Covering a molecule with small reduced density matrices: two C–H σ bonds and one C–O σ bond of methyl hydroperoxide with its C–O2 bond stretched to 1.60 Å

Methyl hydroperoxide (CH₄O₂, SMILES COO, with its heavy atoms numbered from the left), with its C–O2 bond stretched from 1.40 to 1.60 Å. Bond lengths in Å: C–H4, C–H5 1.09. We keep 6 electrons in 6 localized RHF/def2-SVP orbitals, and freeze the other 20. Filled in the mean field: 1 = σ(C–H4), 2 = σ(C–H5), 3 = σ(C–O2). Empty: 4 = σ*(C–O2), 5 = σ*(C–H4), 6 = σ*(C–H5).

H = Σ h_pq E_pq + ½ Σ (pq|rs)(E_pq E_rs − δ_qr E_ps), where E_pq = a_p†a_q + b_p†b_q, and a and b annihilate up and down electrons. Our bounds are for this finite model, defined by these rounded integrals, with h_pq = h_qp, (pq|rs) = (qp|rs) = (rs|pq) and all others zero. Repulsion integrals under 12 were replaced by their mean field. All energies are in millihartree.
h11 = −2929, h22 = −2929, h33 = −3036, h44 = −2417, h55 = −2059, h66 = −2059, h12 = −147, h13 = −97, h14 = −40, h15 = −322, h16 = −57, h23 = −97, h24 = −40, h25 = −57, h26 = −322, h34 = −212, h35 = −46, h36 = −46, h45 = 9, h46 = 9, h56 = 30
(11|11) = 707, (11|22) = 409, (11|33) = 362, (11|44) = 435, (11|55) = 635, (11|66) = 413, (22|22) = 707, (22|33) = 362, (22|44) = 435, (22|55) = 413, (22|66) = 635, (33|33) = 768, (33|44) = 629, (33|55) = 364, (33|66) = 364, (44|44) = 619, (44|55) = 437, (44|66) = 437, (55|55) = 626, (55|66) = 417, (66|66) = 626
(12|12) = 16, (14|14) = 26, (15|15) = 152, (16|16) = 20, (24|24) = 26, (25|25) = 20, (26|26) = 152, (34|34) = 174, (45|45) = 25, (46|46) = 25, (56|56) = 20
(11|12) = 18, (11|24) = −15, (11|25) = 28, (11|26) = 94, (11|34) = 89, (11|35) = 23, (11|46) = −27, (22|12) = 18, (22|14) = −15, (22|15) = 94, (22|16) = 28, (22|34) = 89, (22|36) = 23, (22|45) = −27, (33|13) = 19, (33|14) = 35, (33|15) = 74, (33|23) = 19, (33|24) = 35, (33|26) = 74, (33|34) = −115, (33|45) = 22, (33|46) = 22, (33|56) = −20, (44|13) = 14, (44|14) = 21, (44|15) = 104, (44|23) = 14, (44|24) = 21, (44|26) = 104, (44|56) = −18, (55|25) = 20, (55|26) = 98, (55|34) = 89, (55|35) = 18, (55|46) = −20, (66|15) = 98, (66|16) = 20, (66|34) = 89, (66|36) = 18, (66|45) = −20
(12|16) = 15, (12|25) = 15, (12|56) = 14, (13|14) = 15, (13|45) = 12, (14|45) = 22, (15|26) = 41, (15|34) = 35, (16|25) = 13, (16|56) = 17, (23|24) = 15, (23|46) = 12, (24|46) = 22, (25|56) = 17, (26|34) = 35, (34|35) = 12, (34|36) = 12, (35|45) = 13, (36|46) = 13

We want to raise a lower bound on the energy E of the lowest singlet by treating small clusters of orbitals exactly. Which clusters should they be, and how much does it matter that they agree where they overlap? The variational 2-RDM (two-electron reduced density matrix) lower bound, or bootstrap, is a semidefinite program. Its unknowns are the one- and two-body moments (expectation values), and it minimizes ⟨H⟩ under conditions that the true state meets. The moments that it finds, the minimizer, need not be those of any state. They can be taken real, and averaged over spin rotations. We start with the sum rules ⟨N⟩ = 6, ⟨E_pq N⟩ = 6⟨E_pq⟩ and ⟨S²⟩ = 0, and with ⟨O†O⟩ ≥ 0 for every O that removes two electrons (the P condition), adds two (Q) or moves one (G). At each step we try several further conditions, and keep the cheapest that gains at least three quarters as much as the best.

For orbital 1, say, α1 = a1†a1, β1 = b1†b1, α1′ = 1 − α1, n1 = E11, m1 = 2 − n1, S1 is its spin, and z1, s1 and d1 project on zero, single and double occupation. A configuration lists the number of electrons in each orbital. The upper bound comes from a truncated configuration-interaction (CI) trial state, here multireference CISD (up to two electrons moved from 222000 or 220200), at −11160.123. Its main configurations, with their weights rounded down, are 222000 96.8%, 220200 1.2%, 022020 0.75%, 202002 0.75%, 112011 0.11%, 121110 0.08%. We build several such states with the help of full CI, which is affordable here, and pick one with a small error. Full CI also guides the search, by showing how much is left to gain. Numbers are computed in floating point unless they are called proved. Proved bounds are rounded outwards. Unproved energies and gains can be off by 1 in their last digit, as we round them so that they add up. Working uses the printed numbers, an expectation value given without working uses the unrounded moments, and a 0 may be a small number rounded.

Step 1. P, Q and G give −11163.571, which leaves a gap of 3.448. We show a few of the moments, rounded, in units of 10⁻⁴. We mostly pick ones that differ a lot from the trial state's, or that a test below depends on.
moment | meaning | trial state | minimizer
z1 | σ(C–H4) empty | 79 | 96
z2 | σ(C–H5) empty | 79 | 96
n4n5 | electrons in σ*(C–O2) times electrons in σ*(C–H4) | 15 | 110
n4n6 | electrons in σ*(C–O2) times electrons in σ*(C–H5) | 15 | 110
S1·S2 | spin correlation of σ(C–H4) and σ(C–H5) | −8 | −9
S1·S6 | spin correlation of σ(C–H4) and σ*(C–H5) | 3 | 10
E51² | a pair from σ(C–H4) to σ*(C–H4) | −1728 | −1863
Against the trial state, the minimizer changes the terms of H that move no electrons by +5.81. Among the others, it saves most on moving a pair from σ(C–H4) to σ*(C–H4) (−2.05), then a pair from σ(C–H5) to σ*(C–H5) (−2.05), then a pair from σ(C–H4) to σ*(C–O2) (−0.68).
With K = n4 + n5 + n6 electrons excited, ⟨K(K − 1)⟩/⟨K⟩ would be 1 for double excitations alone. It is 1.02 in the trial state and 1.75 in the minimizer, whose excitations come in larger bunches.

Erdahl's T1 condition is ⟨O†O + OO†⟩ ≥ 0 for any sum O of products of three annihilators. The three-body terms cancel. T2 is like T1, but for products of a creator followed by two annihilators. The negative eigenvalues of the whole T1 matrix, over spin orbitals, add up to −847 in those units, with most weight on products of the orbitals 145 (7%), 246 (7%), 345 (7%) and 346 (7%). Those of T2 add up to −3889, led by 4†34 (3%), 1†34 (3%), 2†34 (3%) and 4†15 (2%).

To find the numbered tests, we scan thousands of simple inequalities at the minimizer, and pick a few that it breaks, favouring short ones with a large estimated gain.

(1) The spin of σ(C–H5) can't pair fully with σ(C–H4) and σ*(C–H5) at once. They have spin j ≤ 1, and its product with a spin ½ is at least −(j + 1)/2. So S2·(S1 + S6) ≥ −s2.
⟨s2 + S1·S2 + S2·S6⟩ = 14 + (−9) + (−11) = −6, which is impossible. The trial state gives 3.6.

(2) The spin of σ*(C–H5) can couple to σ(C–H4) only while that holds one electron, and S1·S6 is −¾ in a singlet and ¼ in a triplet. So S1·S6 ≤ ¼ s1.
⟨¼ s1 − S1·S6⟩ = ¼(14) − 10 = −6.5, which is impossible. The trial state gives 3.

We can ask that a few orbitals have a positive reduced density matrix, with only the electron numbers and spins that the other orbitals can complete. Its higher moments are new unknowns, shared with any other condition on those orbitals.
A condition's cost is its number of Lagrange multipliers: one for an equation or inequality, and r(r + 1)/2 for each spin block with r rows, which makes 2034 for P, Q and G. Its least eigenvalue is that of its matrix at the current minimizer, in the moments' units, with a row for each distinct product of operators. Its gain is the rise in the bound when we add it and solve again. A density matrix has a row for each allowed state. Higher moments are chosen to make the least eigenvalue as large as possible, even where kept conditions share them.
We rank the small sets of orbitals by an estimate of their gain, and try the leading ones and a few others. Once we have kept two sets of four orbitals, we rank only sets of three, and try a set of four only if a test points to it or it was a runner-up in the last step.
condition | cost | least eigenvalue | gain
density matrix of {1,6} | 15 | −3.1 | 0.065
density matrix of {1,2,5} | 105 | −0.86 | 0.211
density matrix of {1,2,6} | 105 | −0.86 | 0.211
density matrix of {2,5,6} | 105 | −0.86 | 0.168
density matrix of {3,4,6} | 105 | −1.4 | 0.265
density matrix of {1,2,5,6} | 860 | −0.70 | 1.569
density matrix of {2,3,4,6} | 860 | −1.0 | 0.760
We keep the density matrix of {1,2,5,6}, and the gap falls to 1.879.

T2′ extends T2 by letting each of its two squares add its own single annihilators, on any of the same orbitals, to O. Braces limit O to some orbitals. Doublet or quartet limits O to that spin. An independent density matrix keeps its higher moments to itself, which matters only if it has two or more orbitals in common with another. Three-positivity is ⟨O†O⟩ ≥ 0 for every O with terms of degree one and three, with the three-body moments as new unknowns.
How much of that density matrix was needed? Each of these follows from it, and is tried in its place.
condition | cost | least eigenvalue | gain | part of its gain
T1 on {1,2,5,6} | 220 | −11 | 0.774 | 49%
quartet T2 on {1,2,5,6} | 300 | −12 | 1.010 | 64%
density matrices of {1,2,5}, {1,2,6}, {1,5,6} and {2,5,6} | 420 | −1.0 | 0.452 | 29%
independent density matrices of {1,2,5}, {1,2,6}, {1,5,6} and {2,5,6} | 420 | – | 0.418 | 27%
T2′ on {1,2,5,6} | 2928 | −24 | 1.217 | 78%
T1 on {1,2,5,6} plus T2′ on {1,2,5,6} | 3148 | – | 1.217 | 78%
three-positivity on {1,2,5,6} | 5732 | −23 | 1.486 | 95%

Step 2. The unit is now 10⁻⁵.
moment | meaning | trial state | minimizer
d4 | σ*(C–O2) doubly occupied | 1274 | 1379
m1m3 | holes in σ(C–H4) times holes in σ(C–O2) | 143 | 895
m2m3 | holes in σ(C–H5) times holes in σ(C–O2) | 143 | 895
E51² | a pair from σ(C–H4) to σ*(C–H4) | −17282 | −17992
E32E64 | electrons from σ(C–H5) to σ(C–O2) and from σ*(C–O2) to σ*(C–H5) | −743 | −1447
⟨K(K − 1)⟩/⟨K⟩ is 1.49, against 1.02 in the trial state.

(3) This tests the amplitude for moving two electrons from σ(C–H5) and σ*(C–O2) to σ(C–O2) and σ*(C–H5) with the T2 operators u = b4†a3a4, v = b4†a3a6 and w = b6†a2a4, writing (u,v) for ⟨u†v + vu†⟩.
(u,u) = ⟨α3α4β4′ + α3′α4′β4⟩ = ⟨α4 − α3′α4 + α3′β4 − α4β4⟩ = 1472 − 1441 + 1343 − 1379 = −5, which is already impossible
(v,v) = ⟨α3β4′α6 + α3′β4α6′⟩ = ⟨α6 + α3′β4 − α3′α6 − β4α6⟩ = 983 + 1343 − 224 − 228 = 1874
(w,w) = ⟨α2α4β6′ + α2′α4′β6⟩ = ⟨α4 − α2′α4 + α2′β6 − α4β6⟩ = 1472 − 233 + 876 − 228 = 1887
(u,v) = ⟨a6†a4 − a6†a4α3′ − a6†a4β4⟩ = 32 − 75 − 71 = −114
(u,w) = ⟨−a3†b6†b4a2⟩ = 238
(v,w) = 0
For O = 12u + v − w, (O,O) = 144(−5) + 1874 + 1887 + 24(−114) − 24(238) − 2(0) = −5407, which is impossible. The trial state gives 3276.

condition | cost | least eigenvalue | gain if independent | gain
density matrix of {1,3,4} | 105 | −5.8 | – | 0.150
density matrix of {2,3,4} | 105 | −5.8 | – | 0.150
density matrix of {3,4,5} | 105 | −7.9 | – | 0.143
density matrix of {3,4,6} | 105 | −7.9 | – | 0.143
density matrix of {1,2,3,4} | 860 | −7.6 | 0.754 | 0.758
density matrix of {2,3,4,6} | 860 | −8.3 | 0.485 | 0.486
We keep the density matrix of {1,2,3,4}, and the gap falls to 1.121.

Step 3. The unit is now 10⁻⁴.
moment | meaning | trial state | minimizer
m1m3 | holes in σ(C–H4) times holes in σ(C–O2) | 14 | 41
m2m3 | holes in σ(C–H5) times holes in σ(C–O2) | 14 | 41
m3n5 | holes in σ(C–O2) times electrons in σ*(C–H4) | 16 | 43
E51² | a pair from σ(C–H4) to σ*(C–H4) | −1728 | −1783
E62² | a pair from σ(C–H5) to σ*(C–H5) | −1728 | −1783
⟨K(K − 1)⟩/⟨K⟩ is 1.18, against 1.02 in the trial state.

The negative eigenvalues of T1 add up to −193, led by 135 (10%), 236 (10%), 145 (9%) and 246 (9%). Those of T2 add up to −684, led by 4†34 (5%), 3†34 (3%), 4†15 (3%) and 4†26 (3%).

condition | cost | least eigenvalue | gain if independent | gain
density matrix of {1,3,5} | 105 | −0.32 | 0.023 | 0.048
density matrix of {2,3,6} | 105 | −0.32 | 0.023 | 0.048
density matrix of {3,4,6} | 105 | −0.30 | 0.016 | 0.021
density matrix of {3,5,6} | 105 | 0.12 | 0.000 | 0.000
density matrix of {2,3,4,6} | 860 | −0.33 | 0.175 | 0.204
We keep the density matrix of {2,3,4,6}, and the gap falls to 0.917.

Step 4.
moment | meaning | trial state | minimizer
m1m3 | holes in σ(C–H4) times holes in σ(C–O2) | 14 | 41
m1n4 | holes in σ(C–H4) times electrons in σ*(C–O2) | 22 | 50
n4n5 | electrons in σ*(C–O2) times electrons in σ*(C–H4) | 15 | 41
E51² | a pair from σ(C–H4) to σ*(C–H4) | −1728 | −1780
E62² | a pair from σ(C–H5) to σ*(C–H5) | −1728 | −1778
Against the trial state, the minimizer changes the terms of H that move no electrons by +2.54. Among the others, it saves most on moving a pair from σ(C–H4) to σ*(C–H4) (−0.78), then a pair from σ(C–H5) to σ*(C–H5) (−0.75), then two electrons from σ(C–H4) and σ(C–O2) to σ*(C–O2) and σ*(C–H4) (−0.39).

condition | cost | least eigenvalue | gain if independent | gain
density matrix of {1,3,5} | 105 | −0.31 | 0.026 | 0.046
density matrix of {1,4,5} | 105 | −0.16 | 0.006 | 0.037
density matrix of {3,4,5} | 105 | −0.33 | 0.015 | 0.015
We keep the density matrix of {1,3,5}, and the gap falls to 0.871.

In one more step we solve with 3 conditions, but the one that we would keep narrows the gap by only 2%. We stop without it.

These four additions cost 2685. Leaving out each addition in turn would lose 1.205, 0.371, 0.202 and 0.046. For comparison, P, Q and G would leave 1.933 with the density matrices of all triples at a cost of 2100, or 0.979 with all of T1 at a cost of 2695, or 0.446 with all of T2′ at a cost of 30201.

For the conditions that we kept, the Lagrange multipliers write H as a constant plus terms with nonnegative expectation values (a sum-of-squares certificate, too long to print). Rounding them and the trial state, checking in exact arithmetic and rounding the result outwards proves −11160.995 ≤ E ≤ −11160.123.
Evaluating the certificate in the trial state shows where the remaining gap is, rounded so as to add up: 0.044 in P, 0.097 in Q, 0.512 in G, 0.068 in the density matrix of {1,2,5,6}, 0.055 in the density matrix of {1,2,3,4}, 0.043 in the density matrix of {2,3,4,6} and 0.052 in the density matrix of {1,3,5}. Full CI gives −11160.535, so 0.412 of the gap is the trial state's own error.